Moment hierarchy for the spin-1/2 XYZ model in a field on the frustrated bilayer kagome lattice, J = (1, 1, 1), η = 0.5, Δ = 0.2, h = 4

Spins 1/2 with Pauli matrices X, Y, Z sit on the infinite frustrated bilayer kagome lattice. Its 2D cell has six sites (A1 to A6), and A3(−1,1) is A3 shifted by (−1,1) cells. Each cell's 27 bonds form three symmetry classes:
class 1, J₁ = 1: A1–A3, A1–A3(−1,1), A1–A5, A1–A5(0,1), A2–A4, A2–A4(1,−1), A2–A6, A2–A6(1,0), A3–A5, A3–A5(1,0), A4–A6, A4–A6(0,1) (in a layer, making separate nets)
class 2, J₂ = 1: A1–A4, A2–A3, A5–A6 (rungs, making dimers)
class 3, J₃ = 1: A1–A2, A1–A2(−1,1), A1–A6, A1–A6(0,1), A2–A5, A2–A5(1,0), A3–A4, A3–A4(1,−1), A3–A6, A3–A6(1,0), A4–A5, A4–A5(0,1) (diagonals between the layers, making a connected net)
H = Σ J (XᵢXⱼ + η YᵢYⱼ + Δ ZᵢZⱼ) − h Σ Zᵢ counts each bond once, with η = 0.5, Δ = 0.2 and h = 4. Bound the ground-state energy per site, e.

Bounds and proved ranges are rounded outwards (lower ends down, upper ends up). Gaps and percentages come from the printed numbers.

Let x₁, x₂, x₃ be the means of ⟨XX⟩ over each class, y₁, y₂, y₃ those of ⟨YY⟩ over each class, z₁, z₂, z₃ those of ⟨ZZ⟩ over each class and m that of ⟨Z⟩ over the sites. Then e = 2x₁ + 0.5 x₂ + 2x₃ + y₁ + 0.25 y₂ + y₃ + 0.4 z₁ + 0.1 z₂ + 0.4 z₃ − 4m. Let each bond take the field (4/9)|J| from each end. One bond splits into blocks with ZZ = −1 and 1, with levels −1.7, 1.3, 0.2 ± √(0.5² + (8/9)²). Term by term, e ≥ −(9/2) × 1.7 = −7.6500.

Any state bounds e from above. These repeat a unit along the given cell vectors, perhaps with commuting or disjoint gates on top, so that interval arithmetic can evaluate them on the infinite lattice.
optimized unit | repeated by | e ≤
six unentangled spins | (1,0) (0,1) | −3.1533
six spins with 27 commuting gates exp(−iθSᶻSᶻ), one a bond, in local axes | (1,0) (0,1) | −3.1702
one 14-site and one 10-site cluster | (2,−4) (1,0) | −3.1678
one 14-site and one 10-site cluster joined by six 4-site gates | (2,−4) (1,0) | −3.1718

The matrix ⟨P†Q⟩ over any list of operators is positive semidefinite in every state. A ground state averaged over symmetries keeps its energy, so entries can be equated under translations and 24 point operations, and many vanish or coincide by spin symmetries and time reversal. Optimizing over the remaining entries, or moments, is a semidefinite program, whose dual certificate is verified in interval arithmetic. The list is centred on A1, with 1 included, and reach is the sum of an operator's sites' distances from the centre, in bonds. For example, with A1, A3, A4, A2 as sites 0 to 3, the matrix's real part includes
P \ Q | X₀ | X₁ | X₂ | iZ₀Y₂ | iZ₀Y₃
X₀ | 1 | x₁ | x₂ | y₂ | y₃
X₁ | x₁ | 1 | x₃ | 0 | 0
X₂ | x₂ | x₃ | 1 | −z₂ | 0
iZ₀Y₂ | y₂ | 0 | −z₂ | 1 | y₁
iZ₀Y₃ | y₃ | 0 | 0 | y₁ | 1

rung | operators added (how many) | moments | e ≥ | relative gap to −3.1718 | seconds
1 | X, Y, Z to reach 1 (30); H's own bond strings to reach 1 (27) | 59 | −3.1988 | 0.85% | <0.1
2 | X, Y, Z to reach 3 (162); H's own bond strings to reach 2 (87) | 620 | −3.1976 | 0.81% | 0.7
3 | other Pauli strings on bonds to reach 2 (174) | 1148 | −3.1921 | 0.64% | 2
4 | X, Y, Z to reach 5 (402); H's own bond strings to reach 4 (255); other Pauli strings on bonds to reach 3 (366) | 4527 | −3.1913 | 0.61% | 65

Starting from rung 3's −3.1921, each group of operators is either dropped or extended by one shell, and the extensions' gains were used to choose rung 4:
operators | e ≥ if dropped | next reach (how many) | moments | e ≥ if extended
X, Y, Z | −3.1946 | 4 (270) | 1565 | −3.1919
H's own bond strings | −3.1934 | 3 (183) | 1919 | −3.1920
other Pauli strings on bonds | −3.1976 | 3 (366) | 2188 | −3.1918
Dropping other Pauli strings on bonds costs most, 0.0055 or 27% of that rung's gap.

Rung 4 raises the −7.6500 found by hand to −3.1913, with a separate certificate that isn't printed. So −3.1913 ≤ e ≤ −3.1718, which is 0.0185 to 0.0380 below the unentangled state's −3.1533. Minimizing and maximizing a mean under rung 3 and e ≤ −3.1718 bounds it too.
symmetry-averaged mean | rung 4, uncertified | best trial state | proved range
x₁ | −0.126 | −0.117 | −0.203 to −0.040
x₂ | 0.204 | 0.186 | 0.004 to 0.383
x₃ | −0.126 | −0.118 | not run
y₁ | 0.070 | 0.029 | not run
y₂ | −0.068 | 0.009 | not run
y₃ | 0.070 | 0.031 | not run
z₁ | 0.851 | 0.798 | not run
z₂ | 0.864 | 0.804 | not run
z₃ | 0.851 | 0.798 | not run
m | 0.920 | 0.894 | 0.744 to 0.984
XX on A1–A3(−1,0) (2 steps) | 0.071 | not run | −0.210 to 0.398
XX on A1–A1(0,1) (2 steps) | 0.050 | not run | −0.211 to 0.396
XX on A1–A1(1,0) (3 steps) | −0.051 | not run | −0.417 to 0.409
XX on A1–A4(1,0) (3 steps) | −0.051 | not run | not run
XX on A1–A1(1,1) (4 steps) | 0.010 | not run | not run

At other values of h, rung 3 and a state with commuting gates, its repeating unit and angles chosen afresh for each row, give these bounds, beside some of the rung's uncertified means:
h | e ≥ | e ≤ | relative gap | m | XX on A1–A3(−1,0)
1 | −1.7167 | −1.4426 | 19% | 0.19 | 0.15
2 | −1.9814 | −1.8186 | 9.0% | 0.35 | 0.16
3 | −2.4711 | −2.3902 | 3.4% | 0.65 | 0.13
5 | −4.1549 | −4.1440 | 0.26% | 0.98 | 0.02
6 | −5.1428 | −5.1375 | 0.10% | 0.99 | 0.01
8 | −7.1314 | −7.1293 | 0.029% | 1.00 | 0.01